Casimir inequalities for a spin-½ Heisenberg strip with two sites, one triangle and one square per cell

Each cell n ∈ ℤ has spins aₙ and bₙ of length ½ (ħ = 1), and

H = Σₙ [aₙ·bₙ + bₙ·aₙ₊₁ + aₙ·aₙ₊₁ + 2 bₙ·bₙ₊₂].

Bound the ground-state energy per cell, e, in exact rationals by adding angular momenta.

Bounds and percentage ranges are rounded outwards (lower ends down, upper ends up). The gap and percentages come from the printed bounds.

Averaged over n, let x = ⟨aₙ·bₙ + bₙ·aₙ₊₁⟩/2, y = ⟨aₙ·aₙ₊₁⟩ and z = ⟨bₙ·bₙ₊₂⟩, so that e = 2x + y + 2z. A block here is two groups of spins, with one coupling inside each and one between them. The pairs in a group of total length A add up to [A(A + 1) − Σs(s + 1)]/2, and groups of lengths A ≥ B have a scalar product in [−B(A + 1), AB]. A block's lowest level, averaged over its images under the lattice's symmetries, is a linear inequality on the means, and a linear program combines these.

Single bonds give x ≥ −3/4, y ≥ −3/4 and z ≥ −3/4, so e ≥ −3/2 − 3/4 − 3/2 = −15/4 = −3.75.

Blocks of three spins:
- (a₁ + b₁ + a₂)² ≥ 3/4 (spin ½ or more) puts its three pairs' sum at or above (3/4 − 3×3/4)/2, so 2x + y ≥ −3/4 (the last optimum had −9/4).
- b₃·(b₁ + b₅) ≥ −½×(1 + 1), so z ≥ −1/2 (was −3/4).
Then e = (2x + y) + 2z ≥ −3/4 − 1 = −7/4 = −1.75. An optimal point is x = −1/8, y = −1/2, z = −1/2. Such blocks of four, five or six gain nothing in x, y and z alone.

Bring in the uncoupled p = ⟨aₙ·bₙ₊₁ + bₙ·aₙ₊₂⟩/2, q = ⟨aₙ·bₙ₊₂ + bₙ·aₙ₊₃⟩/2 and r = ⟨bₙ·bₙ₊₄⟩, which must cancel in the end:
- With b₁ + a₃ + a₄ + b₅ of length 0, 1 or 2, 4 b₃·(b₁ + a₃ + a₄ + b₅) + b₁·a₃ + b₁·a₄ + b₁·b₅ + a₃·a₄ + a₃·b₅ + a₄·b₅ is at least 0 − 3/2 = −3/2, −4 − 1/2 = −9/2 or −6 + 3/2 = −9/2, so 8x + y + 8z + 2p + 2q + r ≥ −9/2.
- a₂·(a₁ + a₃) ≥ −½×(1 + 1), so y ≥ −1/2.
- With a₁ + a₂ of length 0 or 1, −2 b₃·(a₁ + a₂) + a₁·a₂ is at least 0 − 3/4 = −3/4 or −1 + 1/4 = −3/4, so y − 2p − 2q ≥ −3/4.
- b₁·b₅ ≤ ½×½, so r ≤ 1/4.
Then e = (1/4)(8x + y + 8z + 2p + 2q + r) + (1/2)y + (1/4)(y − 2p − 2q) − (1/4)r ≥ −9/8 − 1/4 − 3/16 − 1/16 = −13/8 = −1.625. An optimal point is x = −1/16, y = −1/2, z = −1/2, p = 0, q = 1/8, r = 1/4.

All two-group blocks of up to six among nine consecutive spins (ordered a₁, b₁, a₂, …), with 12 unknowns, give e ≥ −1.6245 from 10 inequalities, a separate certificate that is not printed. The uncoupled p, q and r were picked with hindsight, by trying subsets of the means in this program's certificate.

From above, take products of blocks in which two groups at full length are coupled to their least total spin. The projection theorem gives the moments, and a bond between blocks has their product. Periods of 1, 2, 3 and 4 cells were searched.
- Single spins, repeated every four cells: point a₁, a₂, b₃, b₄ up and b₁, b₂, a₃, a₄ down. Then x = (−6×1/4 + 2×1/4)/8 = −1/8, y = (2×1/4 − 2×1/4)/4 = 0 and z = −1/4, so e ≤ −3/4 = −0.75.
- Pairs, repeated every four cells: couple a₁ with a₂ to a singlet, so that ⟨a₁·a₂⟩ = −3/4; likewise b₁ with b₃; likewise b₂ with b₄; likewise a₃ with a₄. Then x = 0, y = (−2×3/4 + 2×0)/4 = −3/8 and z = (−2×3/4 + 2×0)/4 = −3/8, so e ≤ −9/8 = −1.125.
- Up to four spins, repeated every four cells: couple a₁ with a₂ to a singlet, so that ⟨a₁·a₂⟩ = −3/4; likewise b₁ with b₃; couple b₂ + a₄ (spin 1) with a₃ + b₄ (spin 1) to a singlet, so that, for example, ⟨b₂·a₃⟩ = −1/2. Then x = (6×0 − 2×1/2)/8 = −1/8, y = (−3/4 + 2×0 − 1/2)/4 = −5/16 and z = (−3/4 − 1/2 + 2×0)/4 = −5/16, so e ≤ −19/16 = −1.1875.

Numerically, weighted clusters of 13 spins certify e ≥ −1.536 (1 s for the best cluster tried), and a matrix-product state of bond dimension 32 certifies e ≤ −1.396 (1 s). The gap between the rational bounds −1.6245 (from all two-group blocks) and −19/16 is 0.437, about 31% of |e| ≈ 1.396. By the numerical bounds, the rational lower bound's own error is 20 to 53% of that gap.

The matrix-product state has x = −0.0825, y = −0.3933, z = −0.4192, p = 0.0578, q = 0.0386 and r = 0.1722 (uncertified). Its excess over −13/8, which includes its own error, is the sum of each inequality's slack times its multiplier:

inequality | slack | multiplier | product
8x + y + 8z + 2p + 2q + r ≥ −9/2 | 0.4581 | 1/4 | 0.1145
y ≥ −1/2 | 0.1067 | 1/2 | 0.0534
y − 2p − 2q ≥ −3/4 | 0.1639 | 1/4 | 0.0410
r ≤ 1/4 | 0.0778 | 1/4 | 0.0195

These products, from the rounded means, add up to 0.2284.